Bounds on the charge gap of resorcinol in the Pariser–Parr–Pople model

The molecule is C₆H₆O₂, with the SMILES Oc1cccc(O)c1. Its eight heavy atoms, numbered in that order, have one π orbital each, and the eight bonds are 1–2–…–7, 2–8 and 6–8. The Hamiltonian is H = −t Σ hᵢⱼ + Σ εᵢnᵢ + U Σ nᵢ↑nᵢ↓ + Σ Vᵢⱼ(nᵢ − zᵢ)(nⱼ − zⱼ), where hᵢⱼ = Σσ (c†ᵢσ cⱼσ + h.c.) hops along a bond. Here t = 2.4 eV and U = 11.26 eV. The site energy εᵢ is −12 eV on oxygens 1 and 7, and 0 elsewhere. The core charge zᵢ is 2 on atoms 1 and 7, and 1 elsewhere. The geometry is idealized as flat, with bonds of 1.4 Å, regular rings and radial bonds from the rings. The last sum has each pair of atoms once. At r Å apart, Vᵢⱼ is Ohno's form U/√(1 + (Ur/14.4)²) rounded to 0.01 eV, which at the shortest distances gives 7.59 eV at 1.40 Å, 5.25 eV at 2.425 Å and 4.68 eV at 2.80 Å.

E(N) is the lowest energy of this finite lattice model with N π electrons and any spin. We bound Δ = E(11) + E(9) − 2E(10), the model's ionization energy less its electron affinity.

Bounds are rounded outwards (lower ones down, upper ones up). Differences and percentages come from the printed numbers.

The Hückel levels are −12.5188, −12.4793, −4.5664, −2.2980, −2.1260, 2.4648, 2.6053 and 4.9185 eV, so 10 free electrons close a shell below a gap of 4.5908 eV. Atom by atom, the frontier orbitals are (0.11, −0.46, −0.52, 0, 0.52, 0.46, −0.11, 0) at −2.1260 eV and (0.05, −0.28, −0.31, 0.59, −0.31, −0.28, 0.05, 0.55) at 2.4648 eV. The interaction alone is least for occupations such as 02111202, 12111211 and 12121211, with 9, 10 and 11 electrons.

energy | N = 9 | N = 10 | N = 11 | second difference
free electrons | −65.8510 | −67.9770 | −65.5122 | 4.5908
least interaction energy | −0.35 | 8.12 | 22.54 | 5.95
best determinant found (upper bounds) | −42.159 | −40.351 | −28.648 | 9.895
Lanczos vector (upper bounds) | −42.878 | −41.125 | −29.295 | 10.077

The Lanczos vectors have spins 1/2, 0 and 1/2. To prove Δ > 0, lower bounds on E(9) and E(11) must add up to more than 2×(−41.125) = −82.250 eV. For each N we minimize ⟨H⟩ over moments for which ⟨A†B⟩ is a positive semidefinite matrix and ⟨A†(Σnᵢ − N)⟩ = 0, averaging over the symmetry (1↔7, 2↔6, 3↔5), and verify the dual solution in interval arithmetic. For N = 9 and 11 every multiplet has a member with total Sᶻ = ½, so that is fixed too. Rung 0 draws A and B from 1, cᵢσ, nᵢ, nᵢ↑nᵢ↓, cᵢ↑cᵢ↓ and the spins Sᵢ, and each later rung adds a family, all together with adjoints, spin-rotated images and i ↔ j.

rung | added | most moments | seconds | E(9) ≥ | E(10) ≥ | E(11) ≥ | Δ ≥ | Δ ≤
0 | – | 214 | 0.5 | −47.857 | −46.166 | −33.391 | 1.002 | 20.159
1 | nᵢ↓cᵢ↑ on the 8 atoms | 304 | 0.5 | −45.725 | −43.754 | −32.020 | 4.505 | 15.335
2 | c†c and cc on all 28 pairs (the D, Q and G conditions) | 1804 | 46 | −43.084 | −41.260 | −29.475 | 9.691 | 10.347
3 | Sᶻᵢcⱼ↑ + S⁻ᵢcⱼ↓ on the 8 bonds | 2008 | 50 | −43.083 | −41.259 | −29.475 | 9.692 | 10.345
4 | nᵢcⱼ↑ on the 8 bonds | 2386 | 60 | −43.072 | −41.255 | −29.467 | 9.711 | 10.337
5 | c†ⱼ↓cᵢ↑cᵢ↓ on the 8 bonds | 2898 | 77 | −43.061 | −41.247 | −29.449 | 9.740 | 10.321
6 | Sᶻᵢcₖ↑ + S⁻ᵢcₖ↓ on the 10 pairs i, k two bonds apart | 3792 | 157 | −43.046 | −41.233 | −29.437 | 9.767 | 10.293

Rung 0 is the first to prove Δ > 0. By the last, 10 electrons are favoured over both 9 and 11 for every chemical potential between −41.125 + 43.046 = 1.921 and −29.437 + 41.125 = 11.688 eV. From rung 2 on, the interaction provably widens the free gap of 4.5908 eV. The last brackets on the three energies are 0.168, 0.108 and 0.142 eV wide, which makes that on Δ 0.526 eV wide, or 5.2% of the trial states' |Δ|.

Rung 5 gives these bounds when it is told less about the sector.

rung 5 with | E(9) ≥ | E(10) ≥ | E(11) ≥ | Δ ≥ | Δ ≤
no condition on Sᶻ | −43.163 | −41.247 | −29.537 | 9.550 | 10.321
only ⟨Σnᵢ⟩ = N | −43.168 | −41.248 | −29.539 | 9.543 | 10.323

These are some of the last rung's uncertified moments, with the symmetry-averaged trial states' in brackets.

moment | N = 9 | N = 10 | N = 11
⟨n₁⟩ | 1.676 (1.686) | 1.892 (1.893) | 1.940 (1.939)
⟨n₂⟩ | 0.908 (0.894) | 0.969 (0.966) | 1.090 (1.056)
⟨n₃⟩ | 0.888 (0.877) | 1.091 (1.093) | 1.191 (1.169)
⟨n₄⟩ | 0.954 (0.962) | 0.975 (0.973) | 1.239 (1.296)
⟨n₈⟩ | 1.100 (1.124) | 1.120 (1.122) | 1.318 (1.376)
Σ⟨nᵢ↑nᵢ↓⟩ | 2.378 (2.442) | 3.104 (3.137) | 3.667 (3.724)